Proving the ground-state spin of a seven-site cluster with 15 bonds as a hopping varies

The seven sites have one orbital each, and the 15 bonds are 1–2–3–4–5–6, 1–6, 1–7, 2–5, 2–6, 2–7, 3–6, 3–7, 4–6, 4–7 and 5–7. The Hamiltonian is H = −t Σ hᵢⱼ + U Σ nᵢ↑nᵢ↓, where hᵢⱼ = Σσ (c†ᵢσ cⱼσ + h.c.) hops along a bond. Here t = 1 and U = 6, so energies are in units of t.

Let H(λ) be this Hamiltonian with the hopping on 1–6 and 1–7 multiplied by λ. E(S) is the finite model's lowest energy with four electrons and total spin S. Which spin is lowest at each point of 0.4 ≤ λ ≤ 1?

Lower bounds are rounded down, intervals where the spin is proved are rounded inwards, and those that contain a crossing outwards. Percentages come from the printed intervals.

Values on a grid prove nothing in between, but each E is a minimum of functions linear in λ, and so is concave. It therefore lies above the chord through any two lower bounds, between their points, and below the straight line ⟨H(λ)⟩ of any one trial state, whose slope is that state's hopping energy on the scaled bonds per unit λ. The lower bounds below come from verified Cholesky factorizations (the numbers of multiplets are 196 for S = 0 and 210 for S = 1; 0.2 s in all), and the lines from the lowest state at each point, rounded upwards.

λ | E(0) ≥ | line above E(0) | E(1) ≥ | line above E(1) | other spins ≥
0.4 | −7.4442 | −7.2849 − 0.3981λ | −7.4102 | −7.2246 − 0.4636λ | −4.8148
0.6 | −7.5377 | −7.2162 − 0.5357λ | −7.5246 | −7.118 − 0.6775λ | −4.8660
0.68 | −7.5827 | −7.182 − 0.5891λ | −7.5820 | −7.0665 − 0.7579λ | −4.8930
0.7 | −7.5946 | −7.1729 − 0.6023λ | −7.5974 | −7.053 − 0.7774λ | −4.9003
0.8 | −7.6581 | −7.1241 − 0.6674λ | −7.6799 | −6.9822 − 0.8719λ | −4.9403
1 | −7.8244 | −6.8412 − 0.983λ | −7.8718 | −6.8279 − 1.0438λ | −5.0365

The lines above E(1) from λ = 0.8 and 1 meet at λ ≈ 0.8976, at a height of −7.7648. The nearest rival chord, under E(0), is at −7.7393 there and clears both ends too, so S = 1 on that whole interval. Between λ = 0.6 and 0.68, the chord under E(1) minus the line −7.2162 − 0.5357λ above E(0) goes from 0.01302 to −0.001524, which gives S = 0 from 0.6 up to 0.671. Between λ = 0.8 and 0.7, the chord under E(0) minus the line −6.9822 − 0.8719λ above E(1) goes from 0.02162 to −0.00207, which gives S = 1 from 0.8 down to 0.709. The points were chosen one at a time, each near the middle of a long stretch that was still open. Using every interval's chords and the lines from its two ends, they decide this much:

point added | proved | share of the range left open
0.4 and 1 | S = 0 on (0.4, 0.491); S = 1 on (0.885, 1) | 66%
0.6 | S = 0 on (0.4, 0.639); S = 1 on (0.856, 1) | 36%
0.8 | S = 0 on (0.4, 0.654); S = 1 on (0.72, 1) | 11%
0.7 | S = 0 on (0.4, 0.677); S = 1 on (0.688, 1) | 1.8%
0.68 | S = 0 on (0.4, 0.6832); S = 1 on (0.6851, 1) | 0.32%

The singlet and the triplet cross somewhere in 0.6832 ≤ λ ≤ 0.6851. At λ = 0.68 their lines' slopes are −0.5891 and −0.7579, so raising λ favours the triplet.